A one-dimensional cluster ABCD with contact forces

The real line holds one particle A of mass 5, one particle B of mass 1, one particle C of mass 5 and one particle D of mass 1. H = Σpᵢ²/2mᵢ + Σgᵢⱼδ(xᵢ − xⱼ) over six pairs (ħ = 1), where g(AB) = 1, g(AC) = −2, g(AD) = −1, g(BC) = −3, g(BD) = −1 and g(CD) = 1. Is ABCD stable, and where is the bottom E of its spectrum?

Decimal bounds, including those on the margin of stability, are rounded outwards (lower ones down, upper ones up). Percentages come from the printed bounds.

A pair of reduced mass μ has the cusp exp(−κ|x|), with κ = −μg: κ(AB) = −1 × 5/6 = −5/6, κ(AC) = 2 × 5/2 = 5, κ(AD) = 1 × 5/6 = 5/6, κ(BC) = 3 × 5/6 = 5/2, κ(BD) = 1 × 1/2 = 1/2 and κ(CD) = −1 × 5/6 = −5/6. So AC is bound at −½ × 5 × 2 = −5, AD is bound at −½ × 5/6 × 1 = −5/12, BC is bound at −½ × 5/2 × 3 = −15/4 and BD is bound at −½ × 1/2 × 1 = −1/4.

Hall–Post: the internal kinetic energy is the sum of the pairs' relative ones with weights (mᵢ + mⱼ)/12, and each weight divides that pair's energy. Dropping the AB and CD repulsion leaves E ≥ −5/(5/6) − (5/12)/(1/2) − (15/4)/(1/2) − (1/4)/(1/6) = −95/6 ≥ −15.8334.

Barta: E is at least the least Hψ/ψ of any positive ψ. The product ψ of the six cusps cancels every δ, and decays in each gap at the rate a = Σκ of the pairs spanning it. With vᵢ = −∂ᵢ ln ψ/mᵢ, the twelve orderings up to reflection have
ordering | a | v | Hψ/ψ = −Σ½mv² | probability
ABCD | 5, 53/6, 1/2 | −1, −23/6, 5/3, 1/2 | −203/12 | 0.0440
ABDC | 5, 53/6, 20/3 | −1, −23/6, 13/6, 4/3 | −599/36 | 0.0033
ACBD | 5, 5/3, 1/2 | −1, 2/3, 7/6, 1/2 | −53/12 | 0.2333
ACDB | 5, 5/3, 13/6 | −1, 2/3, −1/2, 13/6 | −73/12 | 0.0538
ADBC | 5, 23/6, 20/3 | −1, 7/6, −17/6, 4/3 | −419/36 | 0.0076
ADCB | 5, 23/6, 13/6 | −1, 7/6, 1/3, 13/6 | −209/36 | 0.0234
BACD | 13/6, 53/6, 1/2 | −13/6, −4/3, 5/3, 1/2 | −499/36 | 0.1016
BADC | 13/6, 53/6, 20/3 | −13/6, −4/3, 13/6, 4/3 | −163/12 | 0.0076
BCAD | 13/6, 23/6, 1/2 | −13/6, −1/3, 2/3, 1/2 | −139/36 | 0.2340
BDAC | 13/6, 5/3, 20/3 | −13/6, 1/2, −1, 4/3 | −113/12 | 0.0404
CABD | 20/3, 5/3, 1/2 | −4/3, 1, 7/6, 1/2 | −31/4 | 0.1749
CBAD | 20/3, 23/6, 1/2 | −4/3, 17/6, 2/3, 1/2 | −349/36 | 0.0761
The least value, in ABCD, proves E ≥ −203/12 ≥ −16.9167. The probabilities go as 1/Πa, and averaging with their unrounded values gives E ≤ −7.2697.

The v need not be a gradient. Squaring ∂ᵢ + mᵢvᵢ proves E ≥ −max Σ½mv² whenever the separation speeds of two neighbours, before and after their exchange, add up to at least −2g: −2 for AB, 4 for AC, 2 for AD, 6 for BC, 2 for BD and −2 for CD. The optimum rounds to this, with v reversed and negated in mirror images.
ordering | v | Σ½mv²
ABCD | −0.53, −3, 1.05, 0.38 | 8.0307
ABDC | −0.46, −2.97, 1.99, 0.66 | 8.0085
ACBD | −1.22, 0.48, 2.43, 1.24 | 8.01825
ACDB | −1.12, 0.72, −0.58, 2.61 | 8.00625
ADBC | −0.88, 0.78, −2.18, 1.17 | 8.03865
ADCB | −1.09, 1, 0.3, 2.95 | 8.0465
BACD | −1.52, −1.05, 1.26, 0.45 | 7.9817
BADC | −1.53, −1.02, 2.1, 0.91 | 8.0467
BCAD | −2.78, −0.66, 1.03, 0.94 | 8.04725
BDAC | −2, 0.22, −0.9, 1.26 | 8.0182
CABD | −1.36, 0.94, 1.17, 0.95 | 7.9687
CBAD | −1.18, 2.7, 0.47, 0.81 | 8.0063
In BCAD, for instance, BC has 2.12 + 3.88 = 6 with CBAD, CA has 1.69 + 2.31 = 4 with BACD and AD has −0.09 + 2.09 = 2 with BCDA. Hence E ≥ −8.04725.

For an upper bound, let the rate in a gap depend freely on the two groups that it separates: a = 5.3 for A–BCD, 2.4 for B–ACD, 6.8 for C–ABD, 0.8 for D–ABC, 7.9 for AB–CD, 2.4 for AC–BD and 4.7 for AD–BC.
ordering | probability, rounded to sum to 1 | v | Σ½mv² | contacts Σga
ABCD | 0.0582 | −1.06, −2.6, 1.42, 0.8 | 11.55 | 5.3 − 23.7 + 0.8 = −17.6
ABDC | 0.0068 | −1.06, −2.6, 1.1, 1.36 | 11.42 | 5.3 − 7.9 + 6.8 = 4.2
ACBD | 0.1917 | −1.06, 0.58, 1.6, 0.8 | 5.250 | −10.6 − 7.2 − 0.8 = −18.6
ACDB | 0.0639 | −1.06, 0.58, 0, 2.4 | 6.530 | −10.6 + 2.4 − 2.4 = −10.6
ADBC | 0.0115 | −1.06, 0.6, −2.1, 1.36 | 9.818 | −5.3 − 4.7 − 20.4 = −30.4
ADCB | 0.0326 | −1.06, 0.6, 0.46, 2.4 | 6.398 | −5.3 + 4.7 − 7.2 = −7.8
BACD | 0.1286 | −2.4, −1.1, 1.42, 0.8 | 11.27 | 2.4 − 15.8 + 0.8 = −12.6
BADC | 0.0151 | −2.4, −1.1, 1.1, 1.36 | 11.13 | 2.4 − 7.9 + 6.8 = 1.3
BCAD | 0.2161 | −2.4, −0.46, 0.78, 0.8 | 5.250 | −7.2 − 9.4 − 0.8 = −17.4
BDAC | 0.0498 | −2.4, 0, −0.88, 1.36 | 9.440 | −2.4 − 2.4 − 13.6 = −18.4
CABD | 0.1494 | −1.36, 0.88, 1.6, 0.8 | 8.160 | −13.6 + 2.4 − 0.8 = −12
CBAD | 0.0763 | −1.36, 2.1, 0.78, 0.8 | 8.670 | −20.4 + 4.7 − 0.8 = −16.5
The unrounded entries give E ≤ −7.5727, and sums of 3, 8 and 24 such functions give −7.6179, −7.6907 and −7.7215 (0.88 s).

Against E ≤ −7.7215, relative gaps are 105% for Hall–Post, 119% for Barta and 3.8% for the unrounded v, whose bound is −8.0121 (20 ms). Dropping the AB repulsion lowers that to −9.430. Dropping the CD repulsion lowers that to −8.774. Uncertified, the optimum's multipliers (and the trial state) give probability 0.182 (0.208) to BCAD, 0.143 (0.179) to ACBD and 0.163 (0.149) to BACD, the trial state's three likeliest orderings, while ⟨δ⟩ is 1.09 (1.32) for AB, 4.72 (4.74) for AC, 0.70 (0.71) for AD, 2.25 (2.16) for BC, 0.72 (0.66) for BD and 0.50 (0.57) for CD.

The same bound on the fragments gives thresholds of at least −7.5658 for D + ABC, −21/4 for AC + BD, at least −5.0174 for B + ACD, −25/6 for AD + BC, at least −3.8305 for A + BCD, at least −0.6575 for C + ABD and 0 for AB + CD. So ABCD is stable, by at least 0.1557, or about 2.0% of |E|.